Bounding H² instead of H: a Kitaev–Γ model on an open chain of three sites

Each site has a spin ½ with Pauli matrices X, Y, Z, and a string is a product of these. Enclose the lowest eigenvalue E₀ of
  (a) H = 3Z₁Z₂ + 3X₂X₃ − X₁Y₂ − Y₁X₂ − Y₂Z₃ − Z₂Y₃
  (b) H = −Z₁Z₂ − X₂X₃ − X₁Y₂ − Y₁X₂ − Y₂Z₃ − Z₂Y₃
  (c) H = −Z₁Z₂ − X₂X₃ + 2X₁Y₂ + 2Y₁X₂ + 2Y₂Z₃ + 2Z₂Y₃

Bounds, including intermediate ones, are rounded outwards (lower ones down, upper ones up). Percentages come from the rounded numbers as printed.

(a) A sum Σ aP of mutually anticommuting strings squares to Σ a², so it is at least −√(Σ a²). Splitting the terms into such groups,
  −Y₁X₂ − Y₂Z₃ ≥ −√(1 + 1) = −√2
  3Z₁Z₂ + 3X₂X₃ ≥ −√(9 + 9) = −3√2
  −X₁Y₂ − Z₂Y₃ ≥ −√(1 + 1) = −√2
and E₀ ≥ −5√2 ≥ −7.0711.

In H², only commuting pairs leave cross terms:
  2(3Z₁Z₂)(−X₁Y₂) = −6Y₁X₂
  2(3Z₁Z₂)(−Y₁X₂) = −6X₁Y₂
  2(3Z₁Z₂)(−Z₂Y₃) = −6Z₁Y₃
  2(3X₂X₃)(−Y₁X₂) = −6Y₁X₃
  2(3X₂X₃)(−Y₂Z₃) = −6Z₂Y₃
  2(3X₂X₃)(−Z₂Y₃) = −6Y₂Z₃
  2(−X₁Y₂)(−Y₁X₂) = 2Z₁Z₂
  2(−X₁Y₂)(−Y₂Z₃) = 2X₁Z₃
  2(−Y₂Z₃)(−Z₂Y₃) = 2X₂X₃
So H² = 22 − 6Y₁X₂ − 6X₁Y₂ − 6Z₁Y₃ − 6Y₁X₃ − 6Z₂Y₃ − 6Y₂Z₃ + 2Z₁Z₂ + 2X₁Z₃ + 2X₂X₃. Shifting H cancels Y₁X₂, X₁Y₂, Z₂Y₃ and Y₂Z₃: (H − 3)² = 31 − 6Z₁Y₃ − 16Z₁Z₂ − 6Y₁X₃ − 16X₂X₃ + 2X₁Z₃.

Grouping again,
  −16Z₁Z₂ − 16X₂X₃ + 2X₁Z₃ ≤ √(256 + 256 + 4) = 2√129
  −6Y₁X₃ − 6Z₁Y₃ ≤ 12 (term by term)
Thus (H − 3)² ≤ 43 + 2√129 and E₀ ≥ −5.1066.

Squaring once more helps. B = (H − 3)² − 31 has B² = 588 + 192Z₂Y₃ − 72X₁Z₃ + 24Y₁X₃ + 192Y₁X₂ + 24Z₁Y₃, where
  192Y₁X₂ − 72X₁Z₃ + 192Z₂Y₃ ≤ √(36864 + 5184 + 36864) = 24√137
  24Y₁X₃ + 24Z₁Y₃ ≤ 48 (term by term)
so B ≤ 30.2806 and E₀ ≥ −4.8282.

For an upper bound, take the state (unnormalized, with Z = 1 on ↑):
  3|↑↑↑⟩ + (1 + 2i)|↑↑↓⟩ + (−2 − 6i)|↑↓↑⟩ − 7|↑↓↓⟩ + (1 − 3i)|↓↑↑⟩ + (3 − 4i)|↓↑↓⟩ + (−1 + 2i)|↓↓↑⟩ + (−1 + i)|↓↓↓⟩ on sites 1, 2 and 3, with ⟨X₁Y₂⟩ = −62/145, ⟨Y₁X₂⟩ = 98/145, ⟨Z₁Z₂⟩ = −103/145, ⟨X₂X₃⟩ = −20/29, ⟨Y₂Z₃⟩ = −64/145, ⟨Z₂Y₃⟩ = 104/145
This gives ⟨H⟩ = 3·(−103/145) + 3·(−20/29) + 62/145 − 98/145 + 64/145 − 104/145 = −137/29 ≤ −4.7241.

Hence −4.8282 ≤ E₀ ≤ −4.7241, a gap of 2.2% of the trial energy's depth below the spectrum's mean (at 0). Numerically (uncertified) E₀ ≈ −4.7446, so the lower bound has 80% of the slack.

(b) Grouping the terms,
  −Y₁X₂ − Y₂Z₃ ≥ −√(1 + 1) = −√2
  −Z₁Z₂ − X₂X₃ ≥ −√(1 + 1) = −√2
  −X₁Y₂ − Z₂Y₃ ≥ −√(1 + 1) = −√2
and E₀ ≥ −3√2 ≥ −4.2427.

The cross terms are
  2(−Z₁Z₂)(−X₁Y₂) = 2Y₁X₂
  2(−Z₁Z₂)(−Y₁X₂) = 2X₁Y₂
  2(−Z₁Z₂)(−Z₂Y₃) = 2Z₁Y₃
  2(−X₂X₃)(−Y₁X₂) = 2Y₁X₃
  2(−X₂X₃)(−Y₂Z₃) = 2Z₂Y₃
  2(−X₂X₃)(−Z₂Y₃) = 2Y₂Z₃
  2(−X₁Y₂)(−Y₁X₂) = 2Z₁Z₂
  2(−X₁Y₂)(−Y₂Z₃) = 2X₁Z₃
  2(−Y₂Z₃)(−Z₂Y₃) = 2X₂X₃
So H² = 6 + 2Y₁X₂ + 2X₁Y₂ + 2Z₁Y₃ + 2Y₁X₃ + 2Z₂Y₃ + 2Y₂Z₃ + 2Z₁Z₂ + 2X₁Z₃ + 2X₂X₃.

Grouping again,
  2Y₁X₂ + 2X₁Z₃ + 2Z₂Y₃ ≤ √(4 + 4 + 4) = 2√3
  2Z₁Z₂ + 2Y₁X₃ + 2Y₂Z₃ ≤ √(4 + 4 + 4) = 2√3
  2X₁Y₂ + 2X₂X₃ + 2Z₁Y₃ ≤ √(4 + 4 + 4) = 2√3
Thus H² ≤ 6 + 6√3 and E₀ ≥ −4.0488.

For an upper bound, take the state:
  5|↑↑↑⟩ + 3i|↑↑↓⟩ + 2i|↑↓↑⟩ + 2|↑↓↓⟩ + |↓↑↑⟩ + i|↓↑↓⟩ + 4i|↓↓↑⟩ on sites 1, 2 and 3, with ⟨X₁Y₂⟩ = ⟨Y₁X₂⟩ = ⟨Z₁Z₂⟩ = ⟨X₂X₃⟩ = ⟨Y₂Z₃⟩ = ⟨Z₂Y₃⟩ = 2/3
This gives ⟨H⟩ = −2/3 − 2/3 − 2/3 − 2/3 − 2/3 − 2/3 = −4.

Hence −4.0488 ≤ E₀ ≤ −4, a gap of 1.2% of the trial energy's depth below the spectrum's mean (at 0). Numerically E₀ ≈ −4.0000, so the lower bound has all of the slack.

(c) Grouping the terms,
  2Y₁X₂ + 2Y₂Z₃ ≥ −√(4 + 4) = −2√2
  −Z₁Z₂ − X₂X₃ ≥ −√(1 + 1) = −√2
  2X₁Y₂ + 2Z₂Y₃ ≥ −√(4 + 4) = −2√2
and E₀ ≥ −5√2 ≥ −7.0711.

The cross terms are
  2(−Z₁Z₂)(2X₁Y₂) = −4Y₁X₂
  2(−Z₁Z₂)(2Y₁X₂) = −4X₁Y₂
  2(−Z₁Z₂)(2Z₂Y₃) = −4Z₁Y₃
  2(−X₂X₃)(2Y₁X₂) = −4Y₁X₃
  2(−X₂X₃)(2Y₂Z₃) = −4Z₂Y₃
  2(−X₂X₃)(2Z₂Y₃) = −4Y₂Z₃
  2(2X₁Y₂)(2Y₁X₂) = 8Z₁Z₂
  2(2X₁Y₂)(2Y₂Z₃) = 8X₁Z₃
  2(2Y₂Z₃)(2Z₂Y₃) = 8X₂X₃
So H² = 18 − 4Y₁X₂ − 4X₁Y₂ − 4Z₁Y₃ − 4Y₁X₃ − 4Z₂Y₃ − 4Y₂Z₃ + 8Z₁Z₂ + 8X₁Z₃ + 8X₂X₃.

Grouping again,
  −4Y₁X₂ − 4Y₂Z₃ − 4Z₁Y₃ ≤ √(16 + 16 + 16) = 4√3
  8Z₁Z₂ + 8X₂X₃ + 8X₁Z₃ ≤ √(64 + 64 + 64) = 8√3
  −4X₁Y₂ − 4Y₁X₃ − 4Z₂Y₃ ≤ √(16 + 16 + 16) = 4√3
Thus H² ≤ 18 + 16√3 and E₀ ≥ −6.7612.

For an upper bound, take the state:
  (2 + 5i)|↑↑↑⟩ + 6|↑↑↓⟩ + (3 − i)|↑↓↑⟩ + 3i|↑↓↓⟩ + |↓↑↑⟩ + (−1 − i)|↓↑↓⟩ + (2 − 2i)|↓↓↑⟩ + (1 − 4i)|↓↓↓⟩ on sites 1, 2 and 3, with ⟨X₁Y₂⟩ = ⟨Y₂Z₃⟩ = −3/4, ⟨Y₁X₂⟩ = ⟨Z₂Y₃⟩ = −17/28, ⟨Z₁Z₂⟩ = ⟨X₂X₃⟩ = 17/28
This gives ⟨H⟩ = −17/28 − 17/28 + 2·(−3/4) + 2·(−17/28) + 2·(−3/4) + 2·(−17/28) = −93/14 ≤ −6.6428.

Hence −6.7612 ≤ E₀ ≤ −6.6428, a gap of 1.8% of the trial energy's depth below the spectrum's mean (at 0). Numerically E₀ ≈ −6.6904, so the lower bound has 60% of the slack.